Lowest level of an octomino with free, repulsive and attractive walls

A B · ·
C D · ·
E F G H

In the union of these 8 unit squares, a particle has the energy ∫|∇ψ|² + ∮αψ², so that ∂ψ/∂n + αψ = 0 on the boundary. Here α = −1.5 along the top of GH; α = 3 along the right of H; and α = 0 (free, or Neumann) on every other wall. Bound the lowest eigenvalue λ, in the continuum, and decide its sign. Where is the coarse lower bound's slack?

Bounds are rounded outwards (lower ones down, upper ones up). Gaps come from the printed numbers.

A constant ψ gives λ ≤ (3×1 − 1.5×2)/8 = 0. Along a straight run of squares, the energy per unit probability is at least the lowest level of an interval with the same length and end coefficients.

direction | runs | length | α at the ends | level ≥
along x | AB, CD | 2 | 0, 0 | 0
along x | EFGH | 4 | 0, 3 | 0.131
along y | ACE, BDF | 3 | 0, 0 | 0
along y | G, H | 1 | −1.5, 0 | −2.631

No square's two runs are cheaper than G's, so slicing gives λ ≥ −2.5.

From above, try a piecewise bilinear ψ with these corner values:

 1  1  1  ·  ·
 1  2  2  ·  ·
 2  2  8 20  7
 2  3  7  7  3

Summed over A to H, ∫|∇ψ|² = (4 + 6 + 4 + 144 + 4 + 154 + 654 + 948)/6 = 959/3 and ∫ψ² = (58 + 84 + 112 + 504 + 184 + 976 + 4260 + 3534)/36 = 2428/9. The integral of ψ² is 1213/3 where α = −1.5 and 79/3 where α = 3. So λ ≤ −3741/4856 ≤ −0.7703.

Hersch's method gives each shared edge its own number p, and adds p∫ψ² over that edge to the energy on one side and −p∫ψ² on the other, which changes nothing in total. Each square then separates into intervals with these Robin coefficients at their ends (α at walls), and λ is at least the lowest square's level. The table gives each interval's two coefficients and its ground state, with rounded constants and coordinates measured within the square, and adds up the exact levels, each rounded down.

square | x ends: ground state | y ends: ground state | level ≥
A | (0, −0.23): cosh(0.499x) | (−0.87, 0): cosh(1.09(1−y)) | −0.249 − 1.191 = −1.440
B | (0.23, 0): cos(0.462(1−x)) | (−1.1, 0): cosh(1.28(1−y)) | 0.213 − 1.647 = −1.434
C | (0, −1.02): cosh(1.22x) | (−0.44, 0.87): sin(0.203(1−y) + 0.23) | −1.480 + 0.041 = −1.439
D | (1.02, 0): cos(0.867(1−x)) | (−1.46, 1.1): cosh(1.48(1−y) + 0.95) | 0.750 − 2.198 = −1.448
E | (0, −1.18): cosh(1.35x) | (0, 0.44): cos(0.618y) | −1.823 + 0.382 = −1.441
F | (1.18, −1.53): cosh(1.55x + 1.0) | (0, 1.46): cos(0.980y) | −2.399 + 0.959 = −1.440
G | (1.53, 0.15): cos(1.09x − 0.95) | (0, −1.5): cosh(1.62y) | 1.186 − 2.631 = −1.445
H | (−0.15, 3): sin(1.09(1−x) + 0.35) | (0, −1.5): cosh(1.62y) | 1.179 − 2.631 = −1.452

Hence λ ≥ −1.452, set by H. Subdividing tightens this. Each row below uses the optimal p on its grid for the lower bound, and Rayleigh–Ritz with piecewise biquadratic functions for the upper one. The best trial state's kinetic energy is 2.12. Graded parts grow as 1:3:5:… from both ends.

parts per side | numbers p | functions | lower | upper | gap/kinetic energy | time
1 | 9 | 47 | −1.447 | −1.307 | 6.6% | 5 ms
2 equal | 50 | 157 | −1.393 | −1.335 | 2.7% | 10 ms
4 graded | 228 | 569 | −1.362 | −1.345 | 0.80% | 20 ms
8 graded | 968 | 2161 | −1.3520 | −1.3479 | 0.19% | 60 ms
16 graded | 3984 | 8417 | −1.3493 | −1.3482 | 0.052% | 0.3 s

The attraction pulls λ below zero, which the bilinear trial state is the first to prove.

With undivided squares, the best p makes all 8 levels equal, and their Lagrange multipliers act as probabilities. On the best trial state the 8 inequalities have a total slack of −1.3482 − (−1.447) ≈ 0.099. The shares, uncertified, are:

square | multiplier | trial probability | slack
G | 51.9% | 49.7% | 46.1%
H | 39.1% | 42.0% | 0.7%
F | 7.1% | 5.7% | 36.6%
D | 1.0% | 1.6% | 16.4%
E | 0.5% | 0.5% | <0.1%
the other three together | 0.4% | 0.5% | 0.2%